Ising model on the layered tetragonal lattice, with J₁, J₂, J₃, J₄ and J₅

The infinite layered tetragonal lattice consists of the integer points (x, y, z), with metric R² = 2x² + 2y² + 3z². Each site has a spin σ = ±1, and H = Σ J σᵢσⱼ, counting each pair once, with couplings labelled by symmetry class.

class | R² | example | pairs per site
1 | 2 | (0,0,0) to (1,0,0) | 2
2 | 3 | (0,0,0) to (0,0,1) | 1
3 | 4 | (0,0,0) to (1,1,0) | 2
4 | 5 | (0,0,0) to (1,0,1) | 4
5 | 7 | (0,0,0) to (1,1,1) | 4

Bound the ground-state energy per site, E₀, for (J₁, J₂, J₃, J₄, J₅) = (5, 2, 4, 2, 1), (4, 3, 3, 2, −1), (−8, 2, 2, −1, −2), (−6, 1, 3, 2, 1) and (3, −1, 1, −2, 1).

With spatial averages C = ⟨σᵢσⱼ⟩, the energy per site is E = 2J₁C₁ + J₂C₂ + 2J₃C₃ + 4J₄C₄ + 4J₅C₅. An inequality that holds in every state of a small cluster can be averaged over all the cluster's symmetry images. That makes it a linear constraint on these moments in any configuration, periodic or not. Below, a, b, c, … are the values on a cluster's sites, in order, and brackets give the classes of their pairs. Each step adds a constraint that the last optimum violates, and minimizes E again. The steps were picked from a wider search, with the final certificate known.

For (5, 2, 4, 2, 1), E = 10C₁ + 2C₂ + 8C₃ + 8C₄ + 4C₅. Term by term, E ≥ −32 at the moments (C₁, C₂, C₃, C₄, C₅) = (−1, −1, −1, −1, −1).
On the right triangle a (0,0,0), b (1,0,0), c (0,1,0) [ab, ac in class 1; bc in 3], ⟨(a+b+c)²⟩ = 3 + 4C₁ + 2C₃ ≥ 1, as the sum is odd, so L₁ = 1 + 2C₁ + C₃ ≥ 0. It was −2 at the last optimum; now linear programming gives E ≥ −22 at (0, −1, −1, −1, −1).
On the triangle a (1,0,0), b (0,1,0), c (0,0,1) [ab in 3; ac, bc in 4], (a+b+c)² ≥ 1 gives L₂ = 1 + C₃ + 2C₄ ≥ 0. It was −2; now E ≥ −16 at (−1, −1, 1, −1, −1).
On (0,0,0), (0,1,0), (1,0,1) [ab in 1; ac in 4; bc in 5], (a+b+c)² ≥ 1 gives L₃ = 1 + C₁ + C₄ + C₅ ≥ 0. It was −2; now E ≥ −14 at (0, −1, −1, 0, −1).
On (0,0,0), (1,1,0), (0,0,1) [ac in 2; ab in 3; bc in 5], (a+b+c)² ≥ 1 gives L₄ = 1 + C₂ + C₃ + C₅ ≥ 0. It was −2; now E ≥ −11 at (−1/2, −1, 0, −1/2, 0).
On (0,0,0), (1,0,0), (0,0,1) [ab in 1; ac in 2; bc in 4], (a+b+c)² ≥ 1 gives L₅ = 1 + C₁ + C₂ + C₄ ≥ 0. It was −1; now E ≥ −32/3 at (−1/3, −1/3, −1/3, −1/3, −1/3).
On a (0,0,0), b (1,0,0), c (0,1,0), d (1,0,1), e (0,1,1) [ab, ac in 1; bd, ce in 2; bc, de in 3; ad, ae in 4; be, cd in 5], ⟨(a+b+c+d+e)²⟩ = 5 + 4C₁ + 4C₂ + 4C₃ + 4C₄ + 4C₅ ≥ 1, so L₆ = 1 + C₁ + C₂ + C₃ + C₄ + C₅ ≥ 0. It was −2/3; now E ≥ −10 at (0, 1, −1, 0, −1).
The certificate is E + 10 = 3L₁ + 2L₂ + L₃ + 3L₆ + (1 − C₂), in which no term is negative. From above, a search of periodic cells suggests σ = −1 only where y ≡ 0 mod 2 (2-site cell). Per cell 2 of 4, 0 of 2, 4 of 4, 4 of 8 and 8 of 8 pairs are antiparallel, which matches the optimum, so E₀ = −10.
Relative to the ordering energy (a uniformly random configuration’s energy minus this one’s), 10, the gap went 220%, 120%, 60%, 40%, 10%, 6.7%, 0, and dropping one constraint reopens it to 60% (L₁), 40% (L₂), 20% (L₃) or 6.7% (L₆). For general couplings the multipliers are J₁ − 2J₅ on L₁, 2J₄ − 2J₅ on L₂, J₁ − 2J₃ + 2J₄ on L₃, 2J₃ + 4J₅ − J₁ − 2J₄ on L₆ and 2J₃ + 4J₅ − J₁ − J₂ − 2J₄ on (1 − C₂). Varying J₂ alone, the proof holds for J₂ ≤ 3.

For (4, 3, 3, 2, −1), E = 8C₁ + 3C₂ + 6C₃ + 8C₄ − 4C₅. With L₁ to L₆, E ≥ −13 at (0, −1, −1, 0, 1).
The certificate is E + 13 = 3L₁ + 3L₂ + 2L₅ + (1 + C₂) + 4(1 − C₅). Take σ = −1 only where y + z ≡ 0 mod 2 (2-site cell). Per cell 2 of 4, 2 of 2, 4 of 4, 4 of 8 and 0 of 8 pairs are antiparallel, which matches the optimum, so E₀ = −13.
Relative to the ordering energy, 13, dropping one constraint reopens the gap to 38% (L₁), 38% (L₂) or 31% (L₅). As C₄ = −(1/4)L₁ + (1/4)L₂ + (1/2)L₅ − (1/2)(1 + C₂), any configuration within ε of E₀ has −(1/2)ε ≤ C₄ ≤ (1/4)ε.

For (−8, 2, 2, −1, −2), E = −16C₁ + 2C₂ + 4C₃ − 4C₄ − 8C₅. With L₁ to L₆, E ≥ −34 at (1, −1, −1, 1, 1).
On the sites of L₅, (a−b+c)² ≥ 1 gives L₇ = 1 − C₁ + C₂ − C₄ ≥ 0. It was −2; now E ≥ −30 at (1, 1, −1, 1, 1).
On the sites of L₄, (a+b−c)² ≥ 1 gives L₈ = 1 − C₂ + C₃ − C₅ ≥ 0. It was −2; now E ≥ −74/3 at (1, −1/3, −1/3, −1/3, 1).
On the sites of L₃, (a−b+c)² ≥ 1 gives L₉ = 1 − C₁ + C₄ − C₅ ≥ 0. It was −4/3; now E ≥ −22 at (1, 1, 1, 1, 1).
The certificate is E + 22 = 6L₇ + 4L₈ + 2L₉ + 8(1 − C₁) + 2(1 − C₅). Take σ = +1 everywhere. Per cell 0 of 2, 0 of 1, 0 of 2, 0 of 4 and 0 of 4 pairs are antiparallel, which matches the optimum, so E₀ = −22.
Relative to the ordering energy, 22, the gap went 55%, 36%, 12%, 0, and dropping one constraint reopens it to 55% (L₇), 36% (L₈) or 12% (L₉). For general couplings the multipliers are J₂ + 2J₃ on L₇, 2J₃ on L₈, J₂ + 2J₃ + 4J₄ on L₉, −2J₁ − 2J₂ − 4J₃ − 4J₄ on (1 − C₁) and −J₂ − 4J₃ − 4J₄ − 4J₅ on (1 − C₅). Varying J₄ alone, the proof holds for −3/2 ≤ J₄ ≤ −1/2.

For (−6, 1, 3, 2, 1), E = −12C₁ + C₂ + 6C₃ + 8C₄ + 4C₅. With L₁ to L₉, E ≥ −21 at (1, 1, −1, 0, −1).
On the sites of L₅, (b+c−a)² ≥ 1 gives L₁₀ = 1 − C₁ − C₂ + C₄ ≥ 0. It was −1; now E ≥ −19 at (1, −1, 1, −1, −1).
The certificate is E + 19 = 3L₂ + 3L₄ + 2L₁₀ + 10(1 − C₁) + (1 + C₅). Take σ = −1 only where z ≡ 0 mod 2 (2-site cell). Per cell 0 of 4, 2 of 2, 0 of 4, 8 of 8 and 8 of 8 pairs are antiparallel, which matches the optimum, so E₀ = −19.
Relative to the ordering energy, 19, the gap went 11%, 0, and dropping one constraint reopens it to 16% (L₄) or 11% (L₁₀). Dropping just L₂ costs nothing. The simpler choice of σ = +1 everywhere has moments (1, 1, 1, 1, 1), so the certificate's nonzero terms are L₂ = 4, L₄ = 4 and 1 + C₅ = 2, and it lies 3·4 + 3·4 + 2 = 26 above the lower bound.

For (3, −1, 1, −2, 1), E = 6C₁ − C₂ + 2C₃ − 8C₄ + 4C₅. With L₁ to L₁₀, E ≥ −17 at (−1, 1, 1, 1, −1).
On the sites of L₄, (b+c−a)² ≥ 1 gives L₁₁ = 1 − C₂ − C₃ + C₅ ≥ 0. It was −2; now E ≥ −15 at (−1, −1, 1, 1, −1).
The certificate is E + 15 = 3L₁ + L₁₁ + 8(1 − C₄) + 3(1 + C₅). Take σ = −1 only where x + y + z ≡ 0 mod 2 (2-site cell). Per cell 4 of 4, 2 of 2, 0 of 4, 0 of 8 and 8 of 8 pairs are antiparallel, which matches the optimum, so E₀ = −15.
Relative to the ordering energy, 15, the gap went 13%, 0, and dropping one constraint reopens it to 40% (L₁) or 13% (L₁₁). The simpler choice of σ = +1 everywhere has moments (1, 1, 1, 1, 1), so the certificate's nonzero terms are L₁ = 4 and 1 + C₅ = 2, and it lies 3·4 + 3·2 = 18 above the lower bound.

The searches whose results were kept took 1 s.